Young-diagram inequalities for an SU(4) strip with two sites and two triangles per cell

For each n ∈ ℤ, the sites aₙ and bₙ have four states (colours), P swaps two sites, and

H = Σₙ [2 [P(aₙ, bₙ) + P(bₙ, aₙ₊₂) + P(aₙ, aₙ₊₁)] + P(aₙ, aₙ₊₂)].

Bound the ground-state energy per cell, e, in exact rationals.

Bounds are rounded outwards (lower ones down, upper ones up), but values after ≈ are rounded to the nearest. The gap and percentages come from the printed bounds.

Averaged over n, let x = ⟨P(aₙ, bₙ) + P(bₙ, aₙ₊₂)⟩/2, y = ⟨P(aₙ, aₙ₊₁)⟩ and z = ⟨P(aₙ, aₙ₊₂)⟩, so that e = 4x + 2y + z. A block here is two groups of sites, with one coupling inside each and one between them. The sum P(A) of all swaps in a group equals Σ(column − row) over the boxes of its Young diagram, which has at most four rows and is written by row lengths. The swaps across are P(A; B) = P(A ∪ B) − P(A) − P(B), and α⊗β → γ gives the diagrams of A, B and A ∪ B. A block's lowest level, averaged over its images under the lattice's symmetries, is a linear inequality on the means, and a linear program combines these.

Single bonds give x ≥ −1, y ≥ −1 and z ≥ −1, so e ≥ −4 − 2 − 1 = −7. Such blocks of three or four gain nothing in x, y and z alone.

Blocks of up to five sites:
- P(b₁, a₂, b₃, a₄; a₃) is least for [211]⊗[1] → [2111], at −5 + 2 = −3, so x + y ≥ −3/2 (the last optimum had −2).
- P(a₁, b₁, b₃, a₅; a₃) is least for [211]⊗[1] → [2111], at −5 + 2 = −3, so x + z ≥ −3/2 (was −2).
- 2P(a₁, a₃; b₁) − P(a₁, a₃) is least for [11]⊗[1] → [111], at 2(−3 + 1) − (−1) = −3, tied with [2]⊗[1] → [21], so 4x − z ≥ −3.
Then e = 2(x + y) + (6/5)(x + z) + (1/5)(4x − z) ≥ −3 − 9/5 − 3/5 = −27/5 = −5.4. An optimal point is x = −9/10, y = −3/5, z = −3/5.

Blocks of six sites:
- P(a₁, b₁, a₂, b₃, a₄; a₃) is least for [221]⊗[1] → [2211], at −5 + 2 = −3, tied with [311]⊗[1] → [3111], so 2x + 2y + z ≥ −3 (was −18/5).
- P(a₁, b₁, a₂, b₃, a₅; a₃) is least for [221]⊗[1] → [2211], at −5 + 2 = −3, tied with [311]⊗[1] → [3111], so 2x + y + 2z ≥ −3 (was −18/5).
Then e = (6/7)(2x + 2y + z) + (2/7)(2x + y + 2z) + (3/7)(4x − z) ≥ −18/7 − 6/7 − 9/7 = −33/7 ≈ −4.7143. An optimal point is x = −6/7, y = −3/7, z = −3/7.

All two-group blocks of up to six among nine consecutive sites (ordered a₁, b₁, a₂, …), with 13 unknowns, stay at −33/7.

From above, take products of antisymmetrized blocks. A swap is −1 inside one, and between blocks its mean is the chance of equal colours. Periods of 1, 2, 3 and 4 cells were searched.
- Single sites, repeated every three cells: give colour 1 to a₁, b₃, colour 2 to b₁, a₂ and colour 3 to b₂, a₃. Then x = 0, y = 0 and z = 0, so e ≤ 0.
- Pairs, repeated every four cells: antisymmetrize a₁b₁ in colours {1, 2}, a₂b₂ in colours {3, 4}, a₃b₃ in colours {3, 4} and a₄b₄ in colours {1, 2}. Then x = (−4×1 + 4×0)/8 = −1/2, y = (2×0 + 2×1/2)/4 = 1/4 and z = 0, so e ≤ −3/2 = −1.5.
- Up to four sites, repeated every four cells: antisymmetrize a₁b₁a₃b₃ in a singlet and a₂b₂a₄b₄ in a singlet. Then x = (−6×1 + 2×1/4)/8 = −11/16, y = 1/4 and z = (−2×1 + 2×1/4)/4 = −3/8, so e ≤ −21/8 = −2.625.

Numerically, weighted clusters of 8 sites certify e ≥ −4.75001 (1 s), and a matrix-product state of bond dimension 32 certifies e ≤ −3.254 (15 s). The gap between the rational bounds −33/7 and −21/8 is 2.09, about 42% of the best upper bound's depth below the infinite-temperature energy of 1.75.

The matrix-product state has x = −0.672, y = −0.226 and z = −0.115 (uncertified).

With coupling J on the z bonds, e = 4x + 2y + Jz. The inequalities above give:

J | optimal x, y, z | e ≥
0 to 1/2 | −3/4, −3/4, 0 | −9/2
1/2 to 4 | −6/7, −3/7, −3/7 | −30/7 − (3/7)J
4 to 8 | −1/3, −1/3, −1 | −2 − J